Sturmian bounds for He₄H₂⁹⁺ as a piece of the body-centred cubic lattice

Nuclei 1–6, of charges 2, 1, 1, 2, 2, 2, are fixed at (0,2,2), (1,1,1), (1,1,3), (2,0,2), (2,2,0) and (2,2,4), in units of 1.2/√3. An electron in ℝ³, at distances r₁, …, r₆ from them, has H = −½Δ − 2/r₁ − 1/r₂ − 1/r₃ − 2/r₄ − 2/r₅ − 2/r₆ in atomic units. We enclose its ground energy E.

Bounds are rounded outwards (lower ones down, upper ones up), and the ratios Mv/v up for E's lower bound and down for its upper one. Gaps and percentages of −E come from the printed bounds.

The point group C₂v makes the sites within {1,4}, {2,3} and {5,6} equivalent. The table gives the distances Rᵢⱼ, the potential of the other charges Zⱼ, and ⟨H⟩ (rounded up) in each nucleus's own 1s orbital. Distances, overlaps and matrices are shown rounded, but used unrounded.
site | to 1 | to 2 | to 3 | to 4 | to 5 | to 6 | Σ Zⱼ/Rᵢⱼ | 1s energy
1 | 0 | 1.2 | 1.2 | 1.96 | 1.96 | 1.96 | 4.73 | −6.67
2 | 1.2 | 0 | 1.39 | 1.2 | 1.2 | 2.30 | 6.59 | −5.95
5 | 1.96 | 1.2 | 2.30 | 1.96 | 0 | 2.77 | 4.03 | −6.00
Site 1 gives E ≤ −6.67, and merging all 10 units of charge gives E ≥ −50.

In the inner product of −½Δ + k²/2, k/rᵢ = Σₙ Pᵢₙ/n, where Pᵢₙ projects on the n² Sturmians of shell n about site i (hydrogen orbitals, all with exponent k). So H ≥ −k²/2 exactly when K = Σ ZᵢPᵢₙ/n is at most k (Birman–Schwinger). Past shell N, replacing 1/n by 1/(N+1) raises K and gives a lower bound on E, while replacing it by 0 gives an upper bound. As Σₙ Pᵢₙ = 1, either leaves a finite matrix.

For N = 1, K ≤ 5 + ½Σ ZᵢPᵢ₁, and that sum's nonzero eigenvalues are those of Mᵢⱼ = S(Rᵢⱼ)Zⱼ, with the overlap S(R) = (1+kR)e^(−kR). For a positive v, the top one lies between the least and greatest (Mv)ᵢ/vᵢ (Collatz–Wielandt). At k = 6.1, S(1.2) = 0.0055, S(1.39) = 0.0020 and the rest are under 0.0005. With v = 1 the greatest ratio is 2.012. So K ≤ 5 + 2.012/2 ≤ 6.1, and E ≥ −18.605.
For the upper bound, K ≥ Σ ZᵢPᵢ₁. At k = 2.5, S(1.2) = 0.199, S(1.39) = 0.140, S(1.96) = 0.044, S(2.30) = 0.022 and S(2.77) = 0.0078. Here are M, with its columns summed over equivalent sites, and a v:
M | 1,4 | 2,3 | 5,6 | v | Mv/v
1 | 2.088 | 0.398 | 0.176 | 9 | 2.514
2 | 0.797 | 1.140 | 0.441 | 7 | 2.542
5 | 0.176 | 0.221 | 2.016 | 6 | 2.536
So K reaches 2.514 ≥ 2.5, and E ≤ −3.125.

More shells, with k tuned, give these bounds in interval arithmetic. Only functions invariant under C₂v are needed, as the ground state is positive.
N | functions | tail 10/(N+1) | lower | upper | gap/(−E) | time
1 | 3 | 5 | −18.1 | −3.1 | 199% | 10 ms
2 | 12 | 10/3 | −11.0 | −4.5 | 86% | 10 ms
3 | 30 | 5/2 | −8.50 | −5.95 | 34% | 10 ms
4 | 60 | 2 | −7.83 | −6.88 | 13% | 20 ms
6 | 168 | 10/7 | −7.61 | −7.45 | 2.1% | 40 ms
8 | 360 | 10/9 | −7.573 | −7.507 | 0.88% | 0.1 s
12 | 1092 | 10/13 | −7.556 | −7.534 | 0.29% | 1.7 s
14 | 1680 | 2/3 | −7.553 | −7.539 | 0.19% | 4.1 s
From N = 8 to 14 the gap falls like N^−2.8. The upper bound passes site 1's −6.67 by N = 4. An uncertified Ritz calculation in 330 Gaussians gives −7.547.

A cut only misprices the weight beyond it. Here, uncertified, are the N = 14 trial state's weights ⟨Pᵢₙ⟩ in percent, the Gaussians' ⟨1/rᵢ⟩ = −∂E/∂Zᵢ, and the same derivative of the N = 2 lower bound.
site | n=1 | 2 | 3 | 4 | 5 | 6 | n>6 | ⟨1/rᵢ⟩ | at N=2
1 | 19.2 | 22.2 | 26.0 | 19.9 | 7.3 | 1.7 | 3.7 | 1.09 | 2.70
2 | 16.7 | 32.7 | 30.6 | 13.9 | 2.5 | 1.1 | 2.5 | 1.12 | 1.56
5 | 2.8 | 6.7 | 17.9 | 30.3 | 26.0 | 9.2 | 7.1 | 0.638 | 1.85
So ⟨−½Δ⟩ ≈ −7.547 + 4×1.09 + 2×1.12 + 4×0.638 ≈ 1.6. Cutting only some sites from 8 shells to 2 drops the lower bound from −7.573 to −8.825 for {5,6} (17% of −E), −8.133 for {1,4} (7.4%) and −7.725 for {2,3} (2.0%).

Multiplying every length by t, at N = 8, with the nuclear repulsion U ≥ 24.11/t:
t | E | gap/(−E) | E + U at least
0.25 | [−20.517, −20.496] | 0.10% | 75.9
0.5 | [−12.842, −12.811] | 0.24% | 35.3
0.75 | [−9.471, −9.427] | 0.47% | 22.6
1 | [−7.573, −7.507] | 0.88% | 16.5
1.25 | [−6.37, −6.26] | 1.8% | 12.9
1.5 | [−5.57, −5.39] | 3.3% | 10.5
2 | [−4.71, −4.25] | 11% | 7.34
E rises with t (Lieb–Simon), so each row's lower bound holds out to the next, starting from −50 at t = 0. That keeps E + U above He⁺'s −2 for all t ≤ 2.